Magnetization steps of spins 3/2 on a sawtooth chain of 4 triangles

All 9 sites have spin s = 3/2. H = Σ J Sᵢ·Sⱼ over 12 bonds:
J = 2 on 1–2, 2–3, 3–4, 4–5, 5–6, 6–7, 7–8, 8–9
J = 1 on 1–3, 3–5, 5–7, 7–9
Bound the lowest energy E(S) of each total spin. With M the total Sᶻ, which M are provably the ground state's in H − hM?

Bounds on E(S) are rounded outwards (lower ones down, upper ones up). Gaps, steps and percentages come from the printed numbers.

The polarized state has E(27/2) = 8×4.5 + 4×2.25 = 45. A magnon Σ uᵢS⁻ᵢ lowers this by ε if εuᵢ = Σⱼ J sⱼ(uᵢ − uⱼ). Here Σⱼ J sⱼ is 4.5 on {1,9}, 6 on {2,4,6,8} and 9 on {3,5,7}, which leads to ε(ε − 12)³(ε² − (21/2)ε + 81/4)(ε³ − (27/2)ε² + (189/4)ε − 27) = 0. The largest ε is 12 (3-fold). With each spin split into 2s spins 1/2, magnons are bosons whose hard cores and SᶻSᶻ repulsion (J > 0) only raise the energy, so E(27/2 − k) ≥ 45 − 12k, and ε is the saturation field. A mode with this ε has u = 1 on {2,4} and −2 on {3}, and 0 elsewhere. Another lives on {6,7,8}. No bond joins these sets, so the bound is attained for k ≤ 2, and M jumps by at least 2 at h = 12.

For S = 23/2, split H − 11.5M into solvable pieces, whose minima add up to a lower bound. S(A) sums the spins on the sites A, and a ⊗ b → c gives the sizes of two spins and of their sum. M′ is a piece's own M:
  S₁·S₂ − 3M′ is least at 3/2 ⊗ 3/2 → 2: −0.75 − 3×2 = −6.75; likewise S₈·S₉
  S₃·S(2,4) − 3.5M′ is least at 3/2 ⊗ 3 → 5/2: −3.5 − 3.5×(5/2) = −12.25; likewise S₇·S(6,8)
  S₅·S(4,6) − 4.5M′ is least at 3/2 ⊗ 3 → 7/2: 0 − 4.5×(7/2) = −15.75
  0.5 S(1,2,3)² − 4.5M′ is least at spin 7/2: 0.5×15.75 − 4.5×(7/2) = −7.875; likewise S(7,8,9)²
  0.5 S(3,4,5)² − 3.5M′ is least at spin 5/2: 0.5×8.75 − 3.5×(5/2) = −4.375; likewise S(5,6,7)²
Bonds in several pieces get their full J: 2×1 = 2 on 1–2, 2–3, 3–4, 4–5 (and bonds equivalent by symmetry). The pieces' fields total 4.5 + 3 = 7.5 on 1, 9; 4.5 + 3.5 + 3 = 11 on 2, 8; 4.5 + 2×3.5 = 11.5 on 3…7. The field missing on single spins costs at most 2×4×(3/2) + 2×0.5×(3/2) = 13.5. Subtract the squares' s(s+1) terms, 22.5. The sum is −2×6.75 − 2×12.25 − 15.75 − 2×7.875 − 2×4.375 − 13.5 − 22.5 = −114.25, so at M = S, E(S) ≥ −114.25 + 11.5S.

A moment bound minimizes ⟨H⟩ requiring only ⟨O†O⟩ ≥ 0 for spin polynomials O of a given degree (at degree 3, scalars and vectors on connected sites), and that S² acts as S(S+1) in the moments used. From degree 2 it also uses two facts about a sector's lowest state: ⟨[H, Sᵢ·Sⱼ×Sₖ]⟩ = 0, and ⟨[O, [H, O]]⟩ ≥ 0 for O = Σ c Sᵢ·Sⱼ. At S = 23/2 the sizes are 20 (<0.1 s), 366 (0.3 s) and 1202 (2 s) moments. Certified bounds on E(S), with the pieces retuned for each S:
S | multiplets | magnons ≥ | pieces ≥ | degree 1 ≥ | degree 2 ≥ | degree 3 ≥ | trial ≤
25/2 | 8 | 33.000 | 31.500 | 16.094 | 32.405 | 32.910 | 33.000
23/2 | 36 | 21.000 | 18.179 | 5.532 | 20.839 | 20.999 | 21.000
21/2 | 120 | 9.000 | 6.500 | −4.030 | 10.282 | 10.486 | 10.927
19/2 | 321 | −3.000 | −3.750 | −12.591 | 0.733 | 0.968 | 0.982
17/2 | 720 | −15.000 | −13.500 | −19.910 | −7.804 | −7.548 | −7.135
15/2 | 1392 | −27.000 | −22.000 | −25.626 | −15.316 | −15.057 | −15.036
13/2 | 2352 | −39.000 | −29.500 | −30.626 | −21.673 | −21.283 | −21.174
11/2 | 3501 | −51.000 | −35.250 | −34.959 | −26.882 | −26.389 | −26.111
9/2 | 4600 | −63.000 | −40.000 | −38.626 | −31.276 | −30.779 | −30.406
7/2 | 5300 | −75.000 | −43.000 | −41.623 | −34.844 | −34.413 | −34.052
5/2 | 5256 | −87.000 | −45.000 | −43.769 | −37.458 | −37.118 | −36.948
3/2 | 4269 | −99.000 | −45.000 | −45.001 | −39.011 | −38.777 | −38.645
1/2 | 2400 | −111.000 | −45.000 | −44.973 | −39.062 | −38.755 | −38.562

Relative to the spectrum's width, about 45 + 38.645 = 83.645, the worst gaps to the trial energies are 87% for magnons (at S = 1/2), 11% for pieces (at S = 9/2), 20% for degree 1 (at S = 25/2), 1.0% for degree 2 (at S = 9/2) and 0.53% for degree 3 (at S = 21/2).

M = S is lowest wherever its trial energy − hS is below the lower bound − hS′ of every other spin S′. That proves these steps below saturation:
  M = 3/2 between h = −38.645 + 38.755 = 0.11 and −37.118 + 38.645 = 1.527
  M = 5/2 between h = −36.948 + 38.777 = 1.829 and −34.413 + 36.948 = 2.535
  M = 7/2 between h = −34.052 + 37.118 = 3.066 and −30.779 + 34.052 = 3.273
  M = 9/2 between h = −30.406 + 34.413 = 4.007 and −26.389 + 30.406 = 4.017
  M = 11/2 between h = −26.111 + 30.779 = 4.668 and −21.283 + 26.111 = 4.828
  M = 13/2 between h = −21.174 + 26.389 = 5.215 and −15.057 + 21.174 = 6.117
  M = 15/2 between h = −15.036 + 21.283 = 6.247 and −7.548 + 15.036 = 7.488
  M = 17/2 between h = −7.135 + 15.057 = 7.922 and 0.968 + 7.135 = 8.103
  M = 19/2 between h = 0.982 + 7.548 = 8.53 and 10.486 − 0.982 = 9.504
  M = 21/2 between h = 10.927 − 0.968 = 9.959 and 21 − 10.927 = 10.073
  M = 23/2 between h = 21 − 10.486 = 10.514 and 33 − 21 = 12
The widest of these, at 23/27 of the full M, spans 12% of the saturation field. The table leaves M = 1/2 undecided.